Boundary terms in a cluster bound for the periodic Anderson model on the chain with third-neighbour bonds at n = 2

Spin-½ electrons move on an infinite one-dimensional lattice. Each site i also has a second orbital, labelled i′. The bonds are of two types:
  α (first neighbours): j–(j+1), with t = 1
  β (third neighbours): j–(j+3), with t = −0.3
Each site has four bonds.

  H = −Σ_bonds t T_ij + Σ_sites [U₂ d_i′ + ε′ n_i′ − v T_ii′],

with T_ij = Σ_σ (c†_iσ c_jσ + h.c.), n_i = n_i↑ + n_i↓ and d_i = n_i↑ n_i↓. Here U₂ = 6, ε′ = −1.5 and v = 0.5. There are n = 2 electrons per site, and e is the ground-state energy per site.

Take the cluster 0 1 3, with sites numbered 1 to 3 in that order. Which equalities between the means of equivalent operators raise its lower bound on e most, starting from equal weights?

Bounds are rounded outwards (lower ones down, upper ones up). Gaps and percentages come from the printed numbers.

Averaging a ground state over the lattice's symmetries keeps its energy and gives equivalent terms equal means. So if a cluster operator h has the same total coefficient, for each type of term, as one cell of H − μ Σ (n_i + n_i′), then e − 2μ = ⟨h⟩, which is at least the lowest level λ of h over all sectors of particle number and Sᶻ. Each bound has its own best μ, and a cluster's means refer to a mixture of the lowest states of h with the right density. The cluster has the bonds α 12, β 13. Equal weights give
  h = −(1/6)(T_11′ + T_22′ + T_33′) − T_12 + 0.3 T_13 + 2(d_1′ + d_2′ + d_3′) − 0.5(n_1′ + n_2′ + n_3′) − μ[(1/3)(n_1 + n_1′ + n_2 + n_2′ + n_3 + n_3′)],
and e ≥ −3.7353 at μ ≈ 0.00. The largest sector has 400 states. Some of the means that should agree are (uncertified)
  n_1′ 0.996, n_2′ 0.994, n_3′ 0.901;
  T_11′ 0.185, T_22′ 0.206, T_33′ 1.201;
  n_1 1.004, n_2 1.012, n_3 1.094.

Upper bounds come from trial states. Uncorrelated sites, filled at random so as to minimize just the on-site terms, have energy about −1.8700. A Hartree–Fock state in a doubled cell (local spins up to 0.49 per orbital, hardly any net spin) gives e ≤ −2.9704. Matrix-product states of bond dimension 16, 40 and 100 give e ≤ −2.9623, −2.9703 and −2.9718. A gap is the distance from a lower bound to −2.9718, relative to the energy −1.8700 + 2.9718 = 1.1018 gained over the uncorrelated sites.

If operators F and G are equivalent in the lattice, a multiple of F − G may be added to h, and the best one forces ⟨F⟩ = ⟨G⟩. We write S_i for the spin at i, X_ij = Σ_σ (c†_iσ c_jσ + h.c.) n_i,−σ, Y_ij = Σ_σ (c†_iσ c_jσ + h.c.)(n_i,−σ − n_j,−σ)² and S_ij = ½ c†_i σ c_j + h.c. (σ being the Pauli matrices). For the five types of operator whose means disagree most, among simple ones on up to three orbitals, imposing just the most violated relation gives
  Y_33′ − Y_11′, with mean 1.067: e ≥ −3.6615;
  n_1′ T_33′ − n_3′ T_11′, with mean 1.030: e ≥ −3.6638;
  T_33′ − T_11′, with mean 1.016: e ≥ −3.6632;
  n_2′ T_33′ − n_3′ T_22′, with mean 1.009: e ≥ −3.6781;
  n_1 T_33′ − n_3 T_11′, with mean 1.003: e ≥ −3.6719.
Each step below makes such trials and keeps the best, reoptimizing all coefficients. An arrow is a translation, and ~ another symmetry.
step | F | G | their sites | ⟨F⟩, ⟨G⟩ before | both after | lower bound | its rise as a share of the starting gap
1 | Y_33′ | Y_11′ | 3 → 0 | 1.164, 0.097 | 0.140 | −3.6615 | 10%
2 | n_1′ T_33′ | n_3′ T_11′ | 0 3 ~ 3 0 | 0.422, 0.232 | 0.287 | −3.6555 | 0.8%
3 | S_1·S_1′ | S_3·S_3′ | 0 → 3 | −0.023, −0.232 | −0.019 | −3.6519 | 0.5%
4 | S_2·S_3′ | S_2′·S_3 | 1 3 ~ 1 3 | −0.006, −0.389 | −0.006 | −3.6480 | 0.5%
5 | S_2′·S_1′2 | S_1′·S_12′ | 1 0 ~ 0 1 | 0.180, 0.132 | 0.131 | −3.6470 | 0.1%
6 | X_1′1 | X_3′3 | 0 → 3 | 0.093, 0.067 | 0.083 | −3.6466 | 0.1%
7 | T_12′ | T_1′2 | 0 1 ~ 0 1 | −0.048, −0.069 | −0.060 | −3.6464 | 0.03%

Steps 1, 2, 3, 4, 5, 6 and 7 bring in operators that h did not contain. Rounded to three decimals, which removes step 1, the final certificate, at μ = 0.009, adds to h
  0.085(n_1′ T_33′ − n_3′ T_11′) + 0.046(S_1·S_1′ − S_3·S_3′) + 0.014(S_2·S_3′ − S_2′·S_3) + 0.038(S_2′·S_1′2 − S_1′·S_12′) + 0.038(X_1′1 − X_3′3) + 0.012(T_12′ − T_1′2).
With 0, 1, 2, … electrons the lowest levels are about 0.00, −1.09, −2.19, −2.78, −3.29, −3.664, −3.665, −3.664, −2.74, −1.63, −0.17, 1.36, 2.96. The proved minimum gives e ≥ −3.6647 + 0.009 × 2 = −3.6467. A separate certificate, not shown, has less rounded coefficients, and its own minimum over all particle numbers gives −3.6464.

Optimizing the weights of H's terms imposes 8 relations and gives −3.6542. Whole families (on any orbitals, primed or not), with P_ij = c†_i↑ c†_i↓ c_j↓ c_j↑ + h.c. and R_kij = c†_k↑ c†_k↓ (c_i↓ c_j↑ + c_j↓ c_i↑) + h.c., add to that:
family | more relations | lower bound | share of that gap closed
+ n_k S_i·S_j | 18 | −3.6461 | 1.2%
+ S_i·S_j | 5 | −3.6462 | 1.2%
+ d_k S_i·S_j | 18 | −3.6466 | 1.1%
+ X_ij | 16 | −3.6480 | 0.9%
+ n_k T_ij | 18 | −3.6484 | 0.8%
+ T_ij | 3 | −3.6487 | 0.8%
+ Y_ij | 5 | −3.6492 | 0.7%
+ S_k·S_ij | 18 | −3.6494 | 0.7%
+ n_i n_j | 5 | −3.6500 | 0.6%
+ d_k T_ij | 18 | −3.6500 | 0.6%
+ n_i d_j | 16 | −3.6502 | 0.6%
+ P_ij | 5 | −3.6502 | 0.6%
+ n_k n_i n_j | 6 | −3.6506 | 0.5%
+ d_i | 2 | −3.6513 | 0.4%
+ R_kij | 18 | −3.6516 | 0.4%
+ d_i d_j | 5 | −3.6526 | 0.2%
+ the families on up to two orbitals together | 62 | −3.6446 | 1.4%
The first eight families' largest mismatches at the optimized weights are n_3 S_2·S_3′ −0.030 against n_2 S_2′·S_3 −0.646; S_2·S_3′ −0.030 against S_2′·S_3 −0.643; d_3 S_2·S_3′ −0.002 against d_2 S_2′·S_3 −0.162; X_23 −0.011 against X_32 −0.223; n_2 T_2′3 0.373 against n_3 T_23′ 0.091; T_2′3 0.353 against T_23′ 0.079; Y_2′3 0.299 against Y_23′ 0.046; S_3′·S_23 −0.047 against S_2′·S_23 −0.407.
The last row took 9 s from a warm start, and the seven chosen relations reach 98% of its gain over their starting point.

The gap 0.6728 of the best bound splits among the terms of H by the difference of their uncertified means:
term | coefficient per site | mean in the bound | in the best trial state | part of the gap
d_i′ | 6 | 0.0033 | 0.0044 | 0.007
n_i′ | −1.5 | 0.9925 | 0.9847 | 0.012
T_ii′ | −0.5 | 0.2372 | 0.3081 | −0.035
T_ij on α bonds | −1 | 1.8874 | 1.2451 | 0.642
T_ij on β bonds | 0.3 | −0.5657 | −0.4075 | 0.047

Result: −3.6446 ≤ e ≤ −2.9718, a gap of 61%. The lower bound comes from adding the families on up to two orbitals together, by a separate certificate that is not shown.